Weighted cluster bounds for the t–J model on the two-leg ladder at n = 1/4

Spin-½ electrons move on an infinite one-dimensional lattice with sites A and B in each cell, and the operators c are projected so that no site is doubly occupied. Each cell's bonds, with the far end's cell offset in brackets, are of two types:
  α (legs): A–A(1), B–B(1)
  β (rungs): A–B
Each site has three bonds.

  H = Σ_bonds [−t T_ij + J(S_i·S_j − (1/4) n_i n_j)],

with T_ij = Σ_σ (c†_iσ c_jσ + h.c.), n_i = n_i↑ + n_i↓ and S_i the spin at i. Here t = 1 and J = 1.5. There are n = 1/4 electrons per site, or 1/2 per cell, and e is the ground-state energy per site. How well do clusters of 2 to 10 sites bound e from below?

Bounds are rounded outwards (lower ones down, upper ones up), and a tiny safety margin can shift even round values. Unless stated otherwise, gaps and percentages come from the printed numbers.

Single bonds. Sharing each site's terms equally among its bonds writes H − μ Σ n_i, with μ = −3, as a sum of two-site operators h.
  α, 2 per cell: h = −T_12 + 1.5 S_1·S_2 − 0.375 n_1 n_2 + (n_1 + n_2). With N = 0 to 2 electrons the lowest levels are 0, 0 and 0.5.
  β, 1 per cell: the same h as α.
A cell has ⟨Σ n_i⟩ = 0.5, so e ≥ [2 × (0) + 0 − 3 × 0.5]/2 = −0.7500.

Upper bounds come from trial states. Uncorrelated sites, filled at random, have energy −9/256. A Fermi sea with one fixed spin direction on each site (a net spin of 0.12 per site) gives e ≤ −0.5683. Matrix-product states of bond dimension 16, 40 and 100 give e ≤ −0.6736, −0.6757 and −0.6761. A gap is the distance from a lower bound to −0.6761, relative to the energy −9/256 + 0.6761 ≈ 0.6409 gained over the uncorrelated sites.

Anderson's clusters. Averaging a ground state over the lattice's symmetries keeps its energy and gives equivalent terms equal means. All sites are equivalent. So if a cluster operator h has the same total coefficient, for each type of term, as one cell of H − μ Σ n_i, then 2e − 0.5μ = ⟨h⟩, which is at least the lowest level λ of h over all sectors of particle number and Sᶻ. Each bound has its own best μ, and a cluster's means refer to a mixture of the lowest states of h with the right density. The table gives the lower bound on e when each total is shared equally, and when the shares are optimized. Sites are named by position, so B1 is site B of cell 1.
row | sites | shape | bonds | largest sector | equal weights | optimized | gap | seconds
(a) | A0 B0 A1 | path | 1α 1β | 6 | −0.8386 | −0.7501 | 12% | <0.1
(b) | A0 B0 A1 B1 | 4-ring | 2α 2β | 12 | −0.7501 | −0.7501 | 12% | <0.1
(c) | A0 A1 B1 A2 | star | 2α 1β | 12 | −0.8661 | −0.7501 | 12% | <0.1
(d) | A0 B0 A1 B1 A2 | 4-ring, one dangling site | 3α 2β | 30 | −0.7707 | −0.7324 | 8.8% | 0.1
(e) | A0 B0 A1 B1 A2 B2 | two 4-rings | 4α 3β | 90 | −0.7493 | −0.7262 | 7.8% | 0.1
(f) | A0 B0 A1 B1 A2 B2 A3 | two 4-rings, one dangling site | 5α 3β | 210 | −0.7717 | −0.7246 | 7.6% | 0.4
(g) | A0 B0 A1 B1 A2 B2 A3 B3 | three 4-rings | 6α 4β | 560 | −0.7543 | −0.7245 | 7.6% | 0.5
(h) | A0 B0 A1 B1 A2 B2 A3 B3 A4 | three 4-rings, one dangling site | 7α 4β | 1680 | −0.7458 | −0.7080 | 5.0% | 3
(i) | A0 B0 A1 B1 A2 B2 A3 B3 A4 B4 | four 4-rings | 8α 5β | 4200 | −0.7162 | −0.6974 | 3.3% | 4
With equal weights (c), (d), (f) and (g) each lose to some smaller cluster. Optimized, (h) with 9 sites beats every equal-weight row.

Number the sites as listed, from 1. Row (d) has bonds α 13 24 35, β 12 34. Its optimized weights, at μ = −2.64, round to
  h = −0.39 T_13 − 0.5 T_24 − 1.11 T_35 − 0.2 T_12 − 0.8 T_34 + 0.69 S_1·S_3 + 0.87 S_2·S_4 + 1.44 S_3·S_5 + 0.49 S_1·S_2 + 1.01 S_3·S_4 + 0.17 n_1 n_3 − 0.08 n_2 n_4 − 0.84 n_3 n_5 + 0.155 n_1 n_2 − 0.53 n_3 n_4 + 0.44 n_1 + 0.58 n_2 + 2.1 n_3 + 1.16 n_4 + n_5.
With 0, 1, 2, … electrons the lowest levels are about 0.00, −0.144, −0.145, 0.42, 1.04, 2.13. The proved minimum gives e ≥ [−0.1454 − 2.64 × 0.5]/2 = −0.7327. A separate certificate, not shown, has less rounded coefficients, and its own minimum over all particle numbers gives −0.7324.

Row (e) has bonds α 13 24 35 46, β 12 34 56. Its optimized weights, at μ = −2.71, round to
  h = −2(T_13 + T_24 + T_35 + T_46)/4 − 0.03(T_12 + T_56)/2 − 0.97 T_34 + 3(S_1·S_3 + S_2·S_4 + S_3·S_5 + S_4·S_6)/4 + 0.44(S_1·S_2 + S_5·S_6)/2 + 1.06 S_3·S_4 − 0.75(n_1 n_3 + n_2 n_4 + n_3 n_5 + n_4 n_6)/4 + 0.49(n_1 n_2 + n_5 n_6)/2 − 0.865 n_3 n_4 + 1.75(n_1 + n_2 + n_5 + n_6)/4 + 3.67(n_3 + n_4)/2.
The levels are about 0.00, −0.097, −0.098, 0.32, 0.73, 1.60, 2.39. The proved minimum gives e ≥ [−0.0977 − 2.71 × 0.5]/2 ≥ −0.7264. A separate certificate with less rounded coefficients gives −0.7262.

Row (g) has bonds α 13 24 35 46 57 68, β 12 34 56 78. In its certificate, at μ = −2.29, h is the sum over rows of the coefficient times the average of the operators.
operators | equal share | mean at equal shares (uncertified) | optimized coefficient, rounded
T_ij on α bonds, total −2:
  T_13, T_24, T_57, T_68 | 2/3 | 0.42 | −1
  T_35, T_46 | 1/3 | 0.55 | −1
T_ij on β bonds, total −1:
  T_12, T_78 | 1/2 | 0.29 | 0.14
  T_34, T_56 | 1/2 | 0.54 | −1.14
S_i·S_j on α bonds, total 3:
  S_1·S_3, S_2·S_4, S_5·S_7, S_6·S_8 | 2/3 | −0.02 | 1.75
  S_3·S_5, S_4·S_6 | 1/3 | −0.05 | 1.25
n_i n_j on α bonds, total −0.75:
  n_1 n_3, n_2 n_4, n_5 n_7, n_6 n_8 | 2/3 | 0.02 | −0.19
  n_3 n_5, n_4 n_6 | 1/3 | 0.07 | −0.56
S_i·S_j on β bonds, total 1.5:
  S_1·S_2, S_7·S_8 | 1/2 | −0.01 | 0.26
  S_3·S_4, S_5·S_6 | 1/2 | −0.06 | 1.24
n_i n_j on β bonds, total −0.375:
  n_1 n_2, n_7 n_8 | 1/2 | 0.01 | 0.485
  n_3 n_4, n_5 n_6 | 1/2 | 0.07 | −0.86
n_i, total 4.58:
  n_1, n_2, n_7, n_8 | 1/2 | 0.16 | 0.18
  n_3, n_4, n_5, n_6 | 1/2 | 0.34 | 4.4
The levels are about 0.00, −0.18, −0.304, −0.304, −0.21, 0.05, 0.37, 1.09, 1.62. The proved minimum gives e ≥ [−0.3045 − 2.29 × 0.5]/2 ≥ −0.7248. A separate certificate with less rounded coefficients gives −0.7245. Equal weights let ⟨T_34⟩ exceed ⟨T_12⟩ by 0.25, and the optimum brings both to about 0.43.

Reweighting (g) gains 0.0298, or 38% of its gap at equal weights. By the unrounded bounds of separate runs, reweighting only n_i gives 96% of that gain, only T_ij gives 70%, only n_i n_j gives 70% and only S_i·S_j gives 70%. Reweighting all but n_i gives 99%, all but T_ij gives 99%, all but n_i n_j gives over 99% and all but S_i·S_j gives over 99%.

The gap 0.0484 of (g) splits among the terms of H by the difference of their uncertified means:
term | coefficient per site | mean in the bound | in the best trial state | part of the gap
T_ij on α bonds | −1 | 0.4342 | 0.3902 | 0.044
T_ij on β bonds | −0.5 | 0.4342 | 0.4325 | 0.001
S_i·S_j on α bonds | 1.5 | −0.0244 | −0.0201 | 0.006
n_i n_j on α bonds | −0.375 | 0.0325 | 0.0385 | −0.002
S_i·S_j on β bonds | 0.75 | −0.0244 | −0.0250 | −0.0005
n_i n_j on β bonds | −0.1875 | 0.0325 | 0.0334 | −0.0002

Result: −0.6974 ≤ e ≤ −0.6761, a gap of 3.3%. The lower bound comes from row (i), by a separate certificate that is not shown. The best mean-field energy found, −0.5683, is too high by 0.1078 to 0.1291.